Closed-form bounds for a C₂₀H₁₄ hydrocarbon with four hexagons in the Hubbard model

The molecule is C₂₀H₁₄, with the SMILES C=C1C=CC(=C)C2=C3C=CC4=CC=CC=C4C3=CC=C12. Its 20 carbons, numbered in that order, have one π orbital each, and the 23 bonds are 1–2–3–4–5–6, 7–8–…–20, 2–20, 5–7, 7–20, 8–17 and 11–16. The Hamiltonian is H = −t Σ hᵢⱼ + U Σ nᵢ↑nᵢ↓, where hᵢⱼ = Σσ (c†ᵢσ cⱼσ + h.c.) hops along a bond. Here t = 1 and U = 3, so energies are in units of t.

We bracket E₀, the lowest energy of this finite lattice model with 20 π electrons, from the bond graph and its spectrum. Working figures are rounded, while bounds come from interval arithmetic.

Bounds are rounded outwards (lower ones down, upper ones up), and working figures to the nearest. Gaps and percentages come from the printed bounds.

The graph is bipartite, with the 10 atoms 1, 3, 5, 8, 10, 12, 14, 16, 18 and 20 on one sublattice and 10 on the other, so by Lieb's theorem the ground state has spin 0. Its adjacency matrix A has no zero eigenvalues, and the eigenvalues are ±x, where y = x² solves y¹⁰ − 23y⁹ + 219y⁸ − … + 25 = 0. So x = 2.5293, 2.2330, 1.7629, 1.6360, 1.4347, 1.2339, 1.0590, 0.8093, 0.6006 and 0.3368. Dropping the repulsion gives E₀ ≥ −2Σx ≥ −27.272.

At half filling the repulsion equals 1.5Σ(nᵢ − 1)². Give each atom all of its repulsion and half of each hop. Its d neighbours act as one orbital with hopping √d/2, so that star's lowest energy is 0.75 − √(0.5625 + d). With two of degree 1, 10 of degree 2 and eight of degree 3, E₀ ≥ −2×0.5000 − 10×0.8508 − 8×1.1375 = −18.6080.

Langer and Mattis's bound splits H − 15 by spin, into two copies of Tσ + 0.75Σsᵢ(nᵢσ − ½), where Tσ is one spin's hopping and sᵢ = 2nᵢ,−σ − 1 = ±1 is conserved. With s the diagonal matrix of those signs, each is at least −½tr√(A² + 0.5625 − 0.75(As + sA)). Changing sign on one sublattice reverses only the last term, so by concavity it can be dropped:
E₀ ≥ 15 − tr√(A² + 0.5625) ≈ 15 − 2(2.6382 + 2.3556 + 1.9158 + 1.7997 + 1.6189 + 1.4440 + 1.2977 + 1.1034 + 0.9608 + 0.8222) = −16.9126, and the certified bound is E₀ ≥ −16.913.

For upper bounds, let the two spins fill the negative levels of −A with opposite staggered potentials ±Δ. At Δ = 0.9, with ω = √(x² + Δ²), each eigenvalue ±x contributes −x²/ω to the hopping energy and Δ/ω to the total staggered moment.

x | eigenvalues | ω | x²/ω | Δ/ω
2.5293 | 2 | 2.685 | 2.383 | 0.335
2.2330 | 2 | 2.408 | 2.071 | 0.374
1.7629 | 2 | 1.979 | 1.570 | 0.455
1.6360 | 2 | 1.867 | 1.434 | 0.482
1.4347 | 2 | 1.694 | 1.215 | 0.531
1.2339 | 2 | 1.527 | 0.997 | 0.589
1.0590 | 2 | 1.390 | 0.807 | 0.647
0.8093 | 2 | 1.210 | 0.541 | 0.744
0.6006 | 2 | 1.082 | 0.333 | 0.832
0.3368 | 2 | 0.961 | 0.118 | 0.937

The hopping energy is −22.938, and the moment per atom is m = 0.5926. Each atom's double occupancy is (1 − mᵢ²)/4, and uneven moments only lower the total, so this spin-density wave's repulsion is at most 15(1 − m²) ≈ 9.732, and E₀ ≤ −13.206. A self-consistent unrestricted determinant reaches −13.313, with |n↑ − n↓| = 0.81 (1, 6), 0.61 (3, 4), 0.60 (10), 0.59 (9, 12, 18, 19), 0.58 (15), 0.57 (14), 0.56 (13), 0.50 (2, 7), 0.49 (5), 0.48 (17, 20), 0.47 (8, 16) and 0.46 (11) on the atoms in brackets.

The free determinant Φ can also be mixed with Σ(nᵢ↑ − ½)(nᵢ↓ − ½)Φ. Φ's bond orders pᵢⱼ = (sign A)ᵢⱼ run from 0.397 on 2–20 to 0.812 on 3–4. Before rounding, they have Σp⁴ = 3.708 over all pairs and Σp³ = 5.409 over bonds. By Wick's theorem the new state has norm² v = (20 + 2×3.708)/16 = 1.714, and lies (27.271 + 2×5.409)/(4v) = 5.556 above Φ. This two-state mixture has about −12.271 + 2.778 − √(2.778² + 9v), and gives E₀ ≤ −14.303.

A product of singlets puts the six-electron ground state on the hexagons {7, 8, 17, 18, 19, 20} and {11, 12, 13, 14, 15, 16} (at most −4.4333 each) and the two-electron one on 1–2, 3–4, 5–6 and 9–10 (1.5 − √6.25 = −1.0000 each). The other seven bonds average to zero, so E₀ ≤ −12.866.

With the two-state mixture, −16.913 ≤ E₀ ≤ −14.303, a gap of 18% of that state's binding energy from separate atoms. The ground state is also a trial state at any other U′, with energy E₀ + (U′ − 3)D, where D = Σ⟨nᵢ↑nᵢ↓⟩. Langer and Mattis's bound is −24.931 at U′ = 0.5 and −10.103 at U′ = 7.5, so (−10.103 + 14.303)/4.5 ≤ D ≤ (−14.303 + 24.931)/2.5. The mean double occupancy D/20 therefore lies between 0.046 and 0.213.